Bounds from concavity in the infinite-U Hubbard model on the stub chain at n = 4/9

Spin-½ electrons move on an infinite one-dimensional lattice with sites A, B and C in each cell, and the operators c are projected so that no site is doubly occupied. Each cell's bonds, with the far end's cell offset in brackets, are of two types:
  α (backbone): A–B, B–A(1), with t = 1
  β (stubs): A–C, with t = 0.5
Coordination numbers are 3 for A, 2 for B, and 1 for C.

  H = −Σ_bonds t T_ij,

with T_ij = Σ_σ (c†_iσ c_jσ + h.c.) and n_i = n_i↑ + n_i↓. There are n = 4/9 electrons per site, or 4/3 per cell, and e is the ground-state energy per site. Let x = 0.5 be the hopping on the β bonds. What do energy bounds at other values of x prove about w = ⟨∂H/∂x⟩ per site, in any ground state at x = 0.5?

Bounds on e and w are rounded outwards (lower ones down, upper ones up). Gaps come from the printed numbers.

Here w = −(1/3)⟨T_ij on β bonds⟩, averaged over equivalent terms. The ground state at x = 0.5 is a trial state at any other x, so e(x) ≤ e(0.5) + (x − 0.5)w. A lower bound at a larger x therefore limits w from below, and one at a smaller x from above.

Lower bounds come from Anderson's argument. In a symmetry-averaged state equivalent terms have equal means, so one cell of H − μ Σ n_i has the same mean as any cluster operator h with the same total coefficient for each type of term. That mean is at least the lowest level of h over all particle numbers. The coefficients are optimized on the sites A0 B0 A1 B1 C1, and then on B0 A1 B1 C1 A2 B2 C2 A3 B3 C3, there with T_ij and S_i·S_j allowed on further pairs (S_i the spin at i), in 7 s a point. Sites are named by position, so B1 is site B of cell 1. Upper bounds are from matrix-product states of bond dimension up to 56. The gap between the two is given relative to the energy that the upper bound gains over uncorrelated sites, filled at random. These have energy 0.

At x = 0.5, with sites numbered from 1 as listed, the coefficients on five sites, at μ = −0.04, round to
  h = −0.35 T_12 − 0.96 T_23 − 0.69 T_34 − 0.5 T_35 − 0.03 n_1 + 0.07 n_3 + 0.06 n_2 − 0.02 n_4 + 0.04 n_5.
With 0, 1, 2, … electrons the lowest levels are about 0.00, −1.26, −1.545, −1.540, −1.24, 0.12. The proved minimum gives e ≥ [−1.5446 − 0.04 × 4/3]/3 ≥ −0.5327. A separate certificate, not shown, has less rounded coefficients, and its own minimum over all particle numbers gives −0.5323.

At x = 1, the coefficients on five sites, at μ = −0.12, round to
  h = −0.25 T_12 − 0.96 T_23 − 0.79 T_34 − T_35 − 0.05 n_1 + 0.17 n_3 + 0.11 n_2 + 0.01 n_4 + 0.12 n_5.
The levels are about 0.00, −1.48, −1.748, −1.750, −1.37, 0.36. The proved minimum gives e ≥ [−1.7497 − 0.12 × 4/3]/3 ≥ −0.6366. A separate certificate with less rounded coefficients gives −0.6362.

The table's other lower bounds, including all those on 10 sites, come from separate certificates that are not shown. Unless stated otherwise, what follows uses the better lower bound in each row.
x | lower bound, 5 sites | lower bound, 10 sites | upper bound | gap
0 | −0.4715 | −0.4356 | – | –
0.125 | −0.4772 | −0.4462 | – | –
0.25 | −0.4914 | −0.4615 | −0.4511 | 2.3%
0.375 | −0.5104 | −0.4800 | – | –
0.5 | −0.5323 | −0.5009 | −0.4918 | 1.9%
0.75 | −0.5817 | −0.5484 | – | –
1 | −0.6362 | −0.6019 | −0.5944 | 1.3%
1.5 | −0.7556 | −0.7217 | – | –
2 | −0.8847 | −0.8538 | – | –

The chords from x = 0.5 are:
  to 0: w ≤ (−0.4918 + 0.4356)/0.5 ≤ −0.112
  to 0.125: w ≤ (−0.4918 + 0.4462)/0.375 ≤ −0.121
  to 0.25: w ≤ (−0.4918 + 0.4615)/0.25 ≤ −0.121
  to 0.375: w ≤ (−0.4918 + 0.4800)/0.125 ≤ −0.094
  to 0.75: w ≥ (−0.5484 + 0.4918)/0.25 ≥ −0.227
  to 1: w ≥ (−0.6019 + 0.4918)/0.5 ≥ −0.221
  to 1.5: w ≥ (−0.7217 + 0.4918) ≥ −0.230
  to 2: w ≥ (−0.8538 + 0.4918)/1.5 ≥ −0.242
So −0.221 ≤ w ≤ −0.121, from x = 1 and 0.125. The trial state has −0.180 (uncertified). With five sites the range is −0.262 to −0.040. The short chord to 0.75 is not the best, and over so small a step the gap 0.0091 amounts to 0.036 in w.

At x = 0.25 the best chords go to 0.75 and 0: w ≥ (−0.5484 + 0.4511)/0.5 ≥ −0.195 and w ≤ (−0.4511 + 0.4356)/0.25 ≤ −0.062, against −0.143 in the trial state.
At x = 1 the best chords go to 1.5 and 0.5: w ≥ (−0.7217 + 0.5944)/0.5 ≥ −0.255 and w ≤ (−0.5944 + 0.5009)/0.5 ≤ −0.187, against −0.226 in the trial state.
These two ranges overlap, so they do not prove that w changes at all. Concavity also fills in the table: e(0.625) is at least the average of −0.5009 and −0.5484, so at least −0.5247, and at most −0.4918 + 0.125 × (−0.121) ≤ −0.5069.